Bound states of a network with ten attractive vertices and one lead

The wires are DF, DG, GH, JK of length 1; AB, AJ, BC, BD, FI, GM, IJ, JL of length 2; CE, HL, KM of length 3. A half-infinite lead starts at D. A continuous ψ has the energy ∫ψ′² + Σαψ(vertex)², with α = −3/2 at B, D, K and M; α = −1 at A, C, F, H and I; α = −1/2 at L; α = 0 at E, G and J. Count the levels λ = −κ² below the continuum, and bound them.

Bounds on λ and κ are rounded outwards (lower ones down, upper ones up), and for the supersolution κ coth κℓ is rounded down and κ/sinh κℓ up. Percentages and factors come from the printed bounds, and are rounded up.

For given vertex values, named after the vertices, the least energy is approached with ψ linear on the wires and nearly constant on the leads:

−C²/6 + D² + E²/3 + F²/2 + 5G²/2 + H²/3 + 5J²/2 − K²/6 + L²/3 − 2M²/3 − AB − AJ − BC − BD − 2CE/3 − 2DF − 2DG − FI − 2GH − GM − 2HL/3 − IJ − 2JK − JL − 2KM/3
= (1/3)(E − C)² − (1/2)(C + B)² + (1/2)(B − A − D)² − (1/2)(A + D + J)² + (1/2)(F − 2D − I)² + (1/3)(H − 3G − L)² − (1/2)(I + 2D + J)² + (D − G + 3J/2)² − (1/6)(K + 6J + 2M)² − (3/2)(G − J + 2L/3 + M/3)² + (35/4)(J − 6L/35 + 6M/35)² + (43/105)(L + 62M/43)² − (81/86)M².

With six negative squares, there are exactly six negative levels.

Cutting every wire at its midpoint lowers all levels, and forcing ψ = 0 at a vertex's neighbours raises the lowest. Either way, each attractive vertex is left at the centre of a star, whose κ solves one equation.

vertex | cut star | pinned star
A, I | κ[2 tanh(κ)] = 1, κ ≤ 0.772 | unbound: Σ1/ℓ = 1 ≥ 1
B | κ[3 tanh(κ)] = 3/2, κ ≤ 0.772 | unbound: Σ1/ℓ = 3/2 ≥ 3/2
C | κ[tanh(κ) + tanh(3κ/2)] = 1, κ ≤ 0.714 | κ[coth(2κ) + coth(3κ)] = 1, κ ≥ 0.323
D | κ[1 + 2 tanh(κ/2) + tanh(κ)] = 3/2, κ ≤ 0.672 | unbound: Σ1/ℓ = 5/2 ≥ 3/2
F | κ[tanh(κ/2) + tanh(κ)] = 1, κ ≤ 0.888 | unbound: Σ1/ℓ = 3/2 ≥ 1
H | κ[tanh(κ/2) + tanh(3κ/2)] = 1, κ ≤ 0.816 | unbound: Σ1/ℓ = 4/3 ≥ 1
K | κ[tanh(κ/2) + tanh(3κ/2)] = 3/2, κ ≤ 1.065 | κ[coth(κ) + coth(3κ)] = 3/2, κ ≥ 0.363
L | κ[tanh(κ) + tanh(3κ/2)] = 1/2, κ ≤ 0.475 | unbound: Σ1/ℓ = 5/6 ≥ 1/2
M | κ[tanh(κ) + tanh(3κ/2)] = 3/2, κ ≤ 0.93 | κ[coth(2κ) + coth(3κ)] = 3/2, κ ≥ 0.692

So −1.14 ≤ λ₁ ≤ −0.478.

For given vertex values, the least energy plus κ²∫ψ² is a quadratic form. Its matrix Q has the diagonal α + κ×(leads) + Σκ coth κℓ and the off-diagonals −κ/sinh κℓ. At κ = 0.8, (κ coth κℓ, κ/sinh κℓ) is (1.204, 0.901) for ℓ = 1; (0.867, 0.337) for ℓ = 2; (0.813, 0.147) for ℓ = 3. Rounded down and applied to (8, 7, 4, 9, 1, 11, 11, 11, 10, 10, 32, 5, 50), Q gives

A: 0.734×8 − 0.337×(7 + 10) = 0.143
B: 1.101×7 − 0.337×(8 + 4 + 9) = 0.63
C: 0.680×4 − 0.337×7 − 0.147×1 = 0.214
D: 2.575×9 − 0.337×7 − 0.901×(11 + 11) = 0.994
E: 0.813×1 − 0.147×4 = 0.225
F: 1.071×11 − 0.901×9 − 0.337×10 = 0.302
G: 3.275×11 − 0.901×(9 + 11) − 0.337×50 = 1.155
H: 1.017×11 − 0.901×11 − 0.147×5 = 0.541
I: 0.734×10 − 0.337×(11 + 10) = 0.263
J: 3.805×10 − 0.337×(8 + 10 + 5) − 0.901×32 = 1.467
K: 0.517×32 − 0.901×10 − 0.147×50 = 0.184
L: 1.180×5 − 0.147×11 − 0.337×10 = 0.913
M: 0.180×50 − 0.337×11 − 0.147×32 = 0.589

Such a positive vector with no negative row (a supersolution) makes Q positive semidefinite, so λ₁ ≥ −0.64. In general Q has one negative pivot for each level below −κ². Take the pivots from A to M.

At κ = 0.79 they are 0.720, 0.920, 0.538, 2.39, 0.762, 0.719, 2.76, 0.708, 0.546, 3.35, 0.260, 1.06, 0.0030, and at 0.789 the negative one is M's −0.00044, so −0.6241 ≤ λ₁ ≤ −0.6225.
At κ = 0.678 they are 0.549, 0.568, 0.229, 1.74, 0.538, 0.409, 1.91, 0.400, −0.041, 19.4, 0.306, 1.00, 0.012, and at 0.677 the negative ones are I's −0.072 and M's −0.00079, so −0.4597 ≤ λ₂ ≤ −0.4583.
At κ = 0.587 they are 0.422, 0.252, −0.306, 2.72, 0.695, 0.462, 2.29, 0.346, −0.017, 4.85, 0.051, 0.856, 0.031, and at 0.586 the negative ones are C's −0.32, I's −0.024 and M's −0.014, so −0.3446 ≤ λ₃ ≤ −0.3433.
At κ = 0.574 they are 0.405, 0.202, −0.496, 2.51, 0.655, 0.426, 2.19, 0.309, −0.123, 3.22, −0.059, 0.801, 0.0036, and at 0.573 the negative ones are C's −0.51, I's −0.13, K's −0.063 and M's −0.0042, so −0.3295 ≤ λ₄ ≤ −0.3283.
At κ = 0.364 they are 0.171, −0.975, 0.257, 1.57, 0.128, −0.141, 6.12, 0.344, 0.167, −0.196, 4.89, −0.297, 0.010, and at 0.363 the negative ones are B's −0.98, F's −0.15, J's −0.28, L's −0.32 and M's −0.035, so −0.13250 ≤ λ₅ ≤ −0.13176.
At κ = 0.312 they are 0.127, −1.55, 0.131, 1.43, −0.283, 0.083, −1.06, 1.37, 0.126, −3.75, 0.216, −2.97, 0.0027, and at 0.311 the negative ones are B's −1.6, E's −0.30, G's −1.4, J's −4.1, L's −3.3 and M's −0.012, so −0.09735 ≤ λ₆ ≤ −0.09672.

Against those upper bounds, κ² of the deepest cut stars overstates the binding energies by at most 83%, 89%, a factor of 2.3, a factor of 2.1, a factor of 4.6 and a factor of 6.2, and the supersolution, with κ set just above the numerical ground state's, overstates the first by at most 2.9%.

With R the inverse of the zero-energy form's matrix, changing one α by −1/Rᵥᵥ makes that form singular, and a level passes through zero.

vertex | α | Rᵥᵥ | the count becomes
A | −1 | −1 | 5 for α ≥ 0
B | −3/2 | 0 | 6 for every α
C | −1 | −2 | 5 for α ≥ −1/2
D | −3/2 | 1 | 7 for α < −5/2
E | 0 | 1 | 7 for α < −1
F | −1 | 0 | 6 for every α
G | 0 | 0 | 6 for every α
H | −1 | −170/81 | 5 for α ≥ −89/170 ≈ −0.524
I | −1 | 2 | 7 for α < −3/2
J | 0 | 0 | 6 for every α
K | −3/2 | 34/81 | 7 for α < −66/17 ≈ −3.88
L | −1/2 | 19/81 | 7 for α < −181/38 ≈ −4.76
M | −3/2 | −86/81 | 5 for α ≥ −24/43 ≈ −0.558